Ground state of 9 particles with the logarithmic repulsion −ln r in a 2D Mexican-hat trap

9 identical classical particles move in 2 dimensions, each with the energy U = ρ⁴/4 − ρ²/2 at distance ρ from the centre. Each of the 36 pairs adds v = −ln r, with r the straight-line distance. Enclose the lowest energy E₀ over all configurations.

Bounds are rounded outwards (lower ones down, upper ones up). Gaps come from the printed bounds.

The tangent in r² at r = 2.4 gives v ≥ −0.37547 − 0.086806r² (rounded outwards). As Σ_pairs r² ≤ 9 Σρ², each particle is left with U − 0.781254ρ² ≥ −1.6417, and E₀ ≥ −28.30. A regular 9-gon at ρ = 1.6 has the distances 1.094, 2.057, 2.771, 3.151. Unrounded, they give v = −0.0902652, −0.721210, −1.01931, −1.14784, with U = 0.3584, so E₀ ≤ −23.5820.

The best of 600 numerical descents (9 mirror lines), with its particles grouped by ρ, and with distances and energies from the unrounded positions:
particles | ρ | azimuths φ (°) | nearest r | ΣU | Σv within
9 | 1.6 | 0 40 80 120 160 200 240 280 320 | 1.095 | 3.23651 | −26.81856
The total, verified and rounded up, gives E₀ ≤ −23.5820.

Let K(x, x′) = Σ_m K_m(ρ, ρ′) cos m(φ − φ′). If each K_m is a positive semidefinite form in a few functions of ρ, then Σ_ij K, with i = j included, is a sum of squares. Subtracting it and sharing the one-body terms among the pairs gives E₀ ≥ 36 min [v − 2K(x, x′) + W(x) + W(x′)] with W = [U − K(x, x)]/8. With functions adapted to the trial configuration above, a semidefinite program picks K at sampled positions, and the minimum is then bounded rigorously on small cells, and far out by the growth of U. Its dual, the relaxed optimum, is a pair distribution that no configuration need have. The table gives its (uncertified) particle count and mean ρ. Gaps are relative to 9a|v′(a)| = 9.00, with a = 1.09 the median nearest distance.
functions for m = 0, 1, … | relaxed optimum | lower bound | gap | seconds
2 1 1 | 9 at 1.61 | −25.50 | 21% | 5.6
3 2 1 1 1 | 9 at 1.6 | −23.909 | 3.6% | 8.2
4 3 2 2 2 1 1 | 9 at 1.6 | −23.6077 | 0.29% | 8.5
6 4 4 3 3 2 2 2 1 1 | 9 at 1.6 | −23.5842 | 0.024% | 11

A harmonic costs nothing on a thin ring where its own sum vanishes. On the trial's largest row, the unrounded angles give Σ_ij cos m(φ − φ′) = 0, 0, 0, 0, 0, 0, 0, 0, 81 for m = 1 to 9. Most of the best kernel's gap of 0.0022 is lost in passing from sampled positions to whole cells.

In all, −23.5842 ≤ E₀ ≤ −23.5820, a gap of 0.024% against the tangent's 52%.